Stability against breakup of t t d̄ K⁻

Four point charges move in continuous three-dimensional space, with H = Σ pᵢ²/2mᵢ + Σᵢ<ⱼ qᵢqⱼ/rᵢⱼ and ħ = 1. Particles 1 to 4 are t, t, d̄, K⁻, with charges +1, +1, −1, −1 and masses 26.58, 26.58, 17.75, 4.672 in muon masses, so that energies are in muonic hartree. Only Coulomb forces act, and nothing decays. E is the bottom of the spectrum, at zero total momentum, with identical particles symmetric in space. Labels such as 13 name groups of particles. Is there a bound state, and by how much?

All bounds are rounded outwards (lower ones down, upper ones up), with T and the required −V rounded up. Percentages come from the printed numbers and, except the first trial function's, are rounded down.

By the HVZ theorem the continuum starts at the lowest breakup into two fragments. A trial energy proves binding only against lower bounds on those. A fragment with no attraction counts as 0, and a pair with attraction −g/r and ν = 1/mᵢ + 1/mⱼ has −g²/(2ν). Triples are bounded below by a verified local energy (Barta) or by their pairs. Upper bounds come from Gaussians or from their own breakups. Rounded outwards:
13 (t d̄), 23: g = 1, ν = 1/26.58 + 1/17.75, energy [−5.3214, −5.3213]
14 (t K⁻), 24: g = 1, ν = 1/26.58 + 1/4.672, energy [−1.9868, −1.9867]
123 (t t d̄): [−5.6303, −5.6030], at least 5.2% below its pair 13
124 (t t K⁻): [−2.1649, −2.1573], at least 8.5% below its pair 14
134 (t d̄ K⁻), 234: [−5.3281, −5.3213], not shown to be below its pair 13

The breakups, up to symmetry, are:
fragments | their charges | energy
13 + 24 | 0, 0 | [−7.3082, −7.3080]
123 + 4 | +1, −1 | [−5.6303, −5.6030]
134 + 2 | −1, +1 | [−5.3281, −5.3213]
124 + 3 | +1, −1 | [−2.1649, −2.1573]
12 + 34 | +2, −2 | 0
The lowest is 13 + 24.

A first trial function is exp(−Σ aᵢⱼrᵢⱼ²), with a₁₃ = a₂₃ = 14, a₁₄ = a₂₄ = 1.9 and the rest zero. Its kinetic energy is (3/2)Σaν ≈ (3/2)(2 × 14 × 0.09396 + 2 × 1.9 × 0.2517) ≈ 5.38. Each ⟨1/r⟩ is √(8/(πΩ)), where Ω is the pair's resistance in a network of conductances aᵢⱼ: Ω₁₂ = 0.1258, Ω₁₃ = Ω₂₃ = 0.06716, Ω₁₄ = Ω₂₄ = 0.2946, Ω₃₄ = 0.2989. The potential energy is 4.499 − 2 × 6.158 − 2 × 2.940 + 2.919 ≈ −10.78. The total, about −5.40, is 26% short of −7.3082.

Sums of such Gaussians, symmetrized and with every aᵢⱼ locally optimized as a random search adds terms, under a growing cap on their widths, give in ball arithmetic the upper bounds U. Margins are relative, and rounded down.
Gaussians | U | margin below −7.3082 | seconds
1 | −6.32 | −13.6% | 0.03
3 | −7.18 | −1.76% | 0.1
8 | −7.48 | 2.35% | 0.3
20 | −7.5941 | 3.91% | 1.0
60 | −7.6154 | 4.20% | 3.1
200 | −7.6171 | 4.22% | 16

U first passes −7.3082 with eight Gaussians. The system is bound, by at least 0.308. A separate splitting of H into triples gives E ≥ −8.581, so the binding energy is at most 1.28.

In the last trial state (⟨1/r⟩ is rounded so as to raise the energy, and ⟨r⟩ is uncertified):
pairs | qᵢqⱼ | ⟨1/r⟩ | ⟨r⟩ | ⟨r⟩ of the pair alone
12 | +1 | 3.6978 | 0.350 | –
13, 23 | −1 | 7.4480 | 0.237 | 0.141
14, 24 | −1 | 3.4177 | 0.429 | 0.377
34 | +1 | 2.7995 | 0.477 | –
Its potential energy is thus V ≤ −15.234, and its kinetic energy is found to be T ≤ 35.113/m₁ + 35.113/m₂ + 57.852/m₃ + 8.0164/m₄. For other masses the same state, best dilated, gives E ≤ −V²/(4T). That proves binding if it's below each breakup whose fragments don't have opposite charges, since a 1/r tail binds any that do. For example:
change | T | E ≤ | those breakups ≥ | verdict
m₁ × 0.8 | 7.9475 | −7.300 | −7.237 (14 + 23) | bound
m₁ × 1.25 | 7.3530 | −7.890 | −7.772 (13 + 24) | bound
m₃ × 0.8 | 8.4320 | −6.880 | −6.615 (13 + 24) | bound
m₃ × 1.25 | 6.9654 | −8.329 | −8.034 (13 + 24) | bound
m₄ × 0.8 | 8.0462 | −7.210 | −6.960 (13 + 24) | bound
m₄ × 1.25 | 7.2741 | −7.976 | −7.716 (13 + 24) | bound
m₁ and m₂ × 0.8 | 8.2777 | −7.009 | −6.753 (13 + 24) | bound
m₁ and m₂ × 1.25 | 7.0888 | −8.184 | −7.833 (13 + 24) | bound
At the original masses it's enough that −V ≥ 14.923 > √(4 × 7.6172 × 7.3082). The repulsions add up to at most 6.498 and can only raise thresholds, so they could all be 4.7% stronger.

Suppose that only one level of the trial state's symmetry lay below ρ = −7.3082, which isn't proved. With the state's variance of 1.11 and ρ − U ≥ 0.308, Temple's inequality would give E ≥ −7.617131 − 1.11/0.308 ≥ −11.23, no better than −8.581. A further calculation, which weights the residual by the inverse kinetic energy (Lehmann and Goerisch), would give −7.62068. Without the hypothesis, this shows only that some level lies between that value and ρ.